Ground state of 22 particles with the Yukawa repulsion exp(−2r)/r in a 3D quartic trap

22 identical classical particles move in 3 dimensions, each with the energy U = ρ⁴/4 at distance ρ from the centre. Each of the 231 pairs adds v = exp(−2r)/r, with r the straight-line distance. Enclose the lowest energy E₀ over all configurations.

Bounds, including the cost of any other n, are rounded outwards (lower ones down, upper ones up). Gaps come from the printed bounds.

The tangent in r² at r = 1.54 gives v ≥ 0.090724 − 0.025671r² (rounded outwards). As Σ_pairs r² ≤ 22 Σρ², each particle is left with U − 0.564762ρ² ≥ −0.31896, and E₀ ≥ 13.94.

The best of 600 numerical descents (point group C2v), with its particles grouped by ρ, and with distances and energies from the unrounded positions:
particles | ρ | nearest r | ΣU | Σv within
1 | 0.001 | 1.176 | 2×10⁻¹³ | 0
21 | 1.18 to 1.19 | 0.89 to 0.97 | 10.32 | 11.05
Pairs between rows add 1.66. The total, verified and rounded up, gives E₀ ≤ 23.04.

Let K(x, x′) = Σ_m K_m(ρ, ρ′) P_m(cos γ), with Legendre polynomials of the angle γ at the centre. If each K_m is a positive semidefinite form in a few functions of ρ, then Σ_ij K, with i = j included, is a sum of squares. Subtracting it and sharing the one-body terms among the pairs gives E₀ ≥ 231 min [v − 2K(x, x′) + W(x) + W(x′)] with W = [U − K(x, x)]/21. With functions adapted to the trial configuration above, a semidefinite program picks K at sampled positions, and the minimum is then bounded rigorously on small cells, and far out by the growth of U. Its dual, the relaxed optimum, is a pair distribution that no configuration need have. The table gives its (uncertified) particle count and mean ρ in zones cut midway between the rows above. Gaps are relative to 22a|v′(a)| = 11.4, with a = 0.898 the median nearest distance.
functions for m = 0, 1, … | relaxed optimum | lower bound | gap | seconds
3 1 1 1 | 0.83 at 0.48, 21.17 at 1.08 | 18.87 | 37% | 7.1
4 2 2 1 1 1 | 0.01 at 0.26, 21.99 at 1.12 | 22.06 | 8.6% | 7.9
5 3 2 2 2 1 1 | 1.23 at 0.3, 20.77 at 1.18 | 22.82 | 1.9% | 7.7
5 4 3 3 2 2 2 1 1 | 1 at 0.01, 21 at 1.18 | 22.91 | 1.1% | 8.1
6 5 4 3 3 3 2 2 2 1 1 0 1 | 1 at ≈0, 21 at 1.18 | 22.92 | 1.1% | 10

A harmonic costs nothing on a thin shell where its own sum vanishes. On the trial's largest row, the unrounded angles give Σ_ij P_m(cos γ) = 1×10⁻⁵, 0.0002, 0.01, 0.22, 0.38, 0.18, 11.98, 104.12, 15.68, 18, 3.22, 5.44 for m = 1 to 12. Of the best kernel's gap of 0.12 (with shares from unrounded values), 42% is the trial's Σ_ij K, led by m = 7 (19%), m = 4 (11%) and m = 5 (9%). Passing from sampled positions to whole cells loses 7%, and the rest is pairs above the minimum.

The number n of particles with ρ < 0.5625 is 1 in the trial and 1 in the best kernel's relaxed optimum. Once n is fixed, pairs with two, one or no particles there can have separate minima. For n = 1 a new kernel gives 21 × 0.09842 + 210 × 0.09929 ≥ 22.91. One more kernel is made for n = 0 and one for n = 2 to 22 together (28 s in all), and each n takes the best bound from any kernel, the earlier ones included:
n | E, at least
0 | 23.12
1 | 22.92
2 | 23.07
3 | 23.30
4 to 22 | 23.54
Every ground state thus has n = 1, and any other n costs at least 0.03 more. In all, 22.92 ≤ E₀ ≤ 23.04, a gap of 1.1% against the tangent's 80%.